The Neumann gap of an undecomino

· A · · ·
B C D · ·
· E F · ·
G H I J K

With ∂ψ/∂n = 0 on the boundary of these 11 unit squares, the continuum −∇² has λ₁ = 0. Bound λ₂. Where does the comparison with a graph lose?

Bounds are rounded outwards (lower ones down, upper ones up). Widths come from the printed bounds.

Let m be the mean of ψ on a square. Over adjacent pairs, Σ(m − m′)² ≤ ∫|∇ψ|², and the variance within the squares is at most ∫|∇ψ|²/π². Adding the variances between and within them gives 1/λ₂ ≤ 1/a + 1/π², where a is the gap of the squares' graph Laplacian.

Dropping DF and HI leaves a tree. Join every pair of squares by its path. By Cauchy–Schwarz, 11/a is at most the largest total length of the paths through one link.

link | smaller side | sizes | each side's summed distances to it | total length
EF | FIJK | 4, 7 | 6, 10 | 4×7 + 7×6 + 4×10 = 110
CE | ABCD | 4, 7 | 3, 13 | 4×7 + 7×3 + 4×13 = 101
FI | IJK | 3, 8 | 3, 17 | 3×8 + 8×3 + 3×17 = 99
IJ | JK | 2, 9 | 1, 25 | 2×9 + 9×1 + 2×25 = 77
EH | GH | 2, 9 | 1, 17 | 2×9 + 9×1 + 2×17 = 61
JK | K | 1, 10 | 0, 34 | 10 + 34 = 44
GH | G | 1, 10 | 0, 26 | 10 + 26 = 36
AC | A | 1, 10 | 0, 22 | 10 + 22 = 32
BC | B | 1, 10 | 0, 22 | 10 + 22 = 32
CD | D | 1, 10 | 0, 22 | 10 + 22 = 32

So a ≥ 1/10 and λ₂ ≥ 0.0989. The full Laplacian has the diagonal (1, 1, 4, 2, 3, 3, 1, 3, 3, 2, 1). With 0.265 taken off it, the pivots are 0.735, 0.735, 1.01, 0.749, 0.450, −10.5, 0.735, 1.67, 2.67, 1.36, 0.00021. Only F's is negative, so a > 0.265 and λ₂ ≥ 0.258. From above, try a bilinear ψ with these corner values:

  · −13 −13   ·   ·   ·
−12 −12 −10  −7   ·   ·
−12  −9  −5  −4   ·   ·
 −1  −1   0   7  20  24
 −1   0   3  11  20  24

Summed from A to K, ∫|∇ψ|² = (34 + 36 + 154 + 124 + 300 + 516 + 4 + 52 + 412 + 766 + 96)/6 = 1247/3, ∫ψ² = (5200 + 4572 + 2992 + 1582 + 654 + 258 + 22 + 34 + 1198 + 7948 + 17472)/36 = 10483/9 and ∫ψ = −3/2. Without its mean, ψ gives λ₂ ≤ 0.357. On triangles of diameter h, Crouzeix–Raviart elements with Liu's correction, and conforming linear ones, give these lower and upper bounds:

h | edges | lower | upper | width/upper | time
1 | 76 | 0.288 | 0.358 | 20% | 8 ms
1/2 | 284 | 0.306 | 0.333 | 8.1% | 10 ms
1/4 | 1096 | 0.3137 | 0.3237 | 3.1% | 30 ms
1/8 | 4304 | 0.3166 | 0.3205 | 1.2% | 0.1 s (also bounding λ₃ to λ₆)

Test each step on an accurate normalized trial state, of energy 0.3185 (uncertified). Its Σ(m − m′)² is 0.263, which is 83% of that energy. Its means carry 97.6% of the norm, and their Rayleigh quotient on the graph is 0.269, against a ≈ 0.265. The largest jumps in m are 0.27 at IJ, 0.20 at JK, 0.19 at FI and 0.16 at CE.